A one-dimensional complex A₃B with contact forces

The real line holds three bosons A of mass 9 and charge −1 and one particle B of mass 1 and charge 4. H = Σpᵢ²/2mᵢ + Σgᵢⱼδ(xᵢ − xⱼ) over six pairs (ħ = 1), with the charges' products g(AA) = 1 and g(AB) = −4. Is A₃B stable, and where is the bottom E of its spectrum?

Decimal bounds, including those on the margin of stability, are rounded outwards (lower ones down, upper ones up). Percentages come from the printed bounds.

A pair of reduced mass μ has the cusp exp(−κ|x|), with κ = −μg: κ(AA) = −1 × 9/2 = −9/2 and κ(AB) = 4 × 9/10 = 18/5. So AB is bound at −½ × 18/5 × 4 = −36/5.

Hall–Post: the internal kinetic energy is the sum of the pairs' relative ones with weights (mᵢ + mⱼ)/28, and each weight divides that pair's energy. Dropping the AA repulsion leaves E ≥ −3 × (36/5)/(5/14) = −1512/25 = −60.4800.

Barta: E is at least the least Hψ/ψ of any positive ψ. The product ψ of the six cusps cancels every δ, and decays in each gap at the rate a = Σκ of the pairs spanning it. With vᵢ = −∂ᵢ ln ψ/mᵢ, the two orderings up to reflection have
ordering | a | v | Hψ/ψ = −Σ½mv²
AAAB | −27/5, −9/5, 54/5 | 3/5, −2/5, −7/5, 54/5 | −81/50 − 18/25 − 441/50 − 1458/25 = −1737/25
AABA | −27/5, −9/5, −27/5 | 3/5, −2/5, 18/5, −3/5 | −81/50 − 18/25 − 162/25 − 81/50 = −261/25
The least value, in AAAB, proves E ≥ −1737/25 = −69.4800. The rate between A and A₂B is −27/5, so ψ is not normalizable and is no trial state.

The v need not be a gradient. Squaring ∂ᵢ + mᵢvᵢ proves E ≥ −max Σ½mv² whenever the separation speeds of two neighbours, before and after their exchange, add up to at least −2g: −2 for AA and 8 for AB. The optimum rounds to this, with v reversed and negated in mirror images.
ordering | v | Σ½mv²
AAAB | 0, 0, −0.85, 7.64 | 32.43605
AABA | −0.59, −1.59, 2.41, 1.92 | 32.43575
In AAAB, for instance, AA has 2 × 0 = 0, AA has 2 × (−0.85) = −1.7 and AB has 8.49 − 0.49 = 8 with AABA. Hence E ≥ −32.43605.

For an upper bound, let the rate in a gap depend freely on the two groups that it separates: a = 5.2 for A–A₂B, 8.2 for B–A₃ and 8.1 for A₂–AB.
ordering | probability | v | Σ½mv² | contacts Σga
AAAB | 0.3881 | −26/45, −29/90, −1/90, 8.2 | 35.59 | 5.2 + 8.1 − 32.8 = −19.5
AABA | 0.6119 | −26/45, −29/90, 2.9, 26/45 | 7.677 | 5.2 − 32.4 − 20.8 = −48
The unrounded entries give E ≤ −18.4315, and sums of 3, 8 and 24 such functions, with identical particles told apart and then symmetrized, give −20.2352, −20.8575 and −21.0582 (1.4 s).

Against E ≤ −21.0582, relative gaps are 187% for Hall–Post, 230% for Barta and 54% for the unrounded v, whose bound is −32.4360 (8 ms). Dropping the AA repulsion lowers that to −36.565. Uncertified, the optimum's multipliers (and the trial state) give probability 0.307 (0.541) to AABA and 0.693 (0.459) to AAAB, while ⟨δ⟩ is 0.55 (2.28) for AA and 5.54 (4.08) for AB.

The same bound on the fragments gives thresholds of at least −19.2358 for A + A₂B, −36/5 for A₂ + AB and 0 for B + A₃. So A₃B is stable, by at least 1.8224, or about 8.7% of |E|.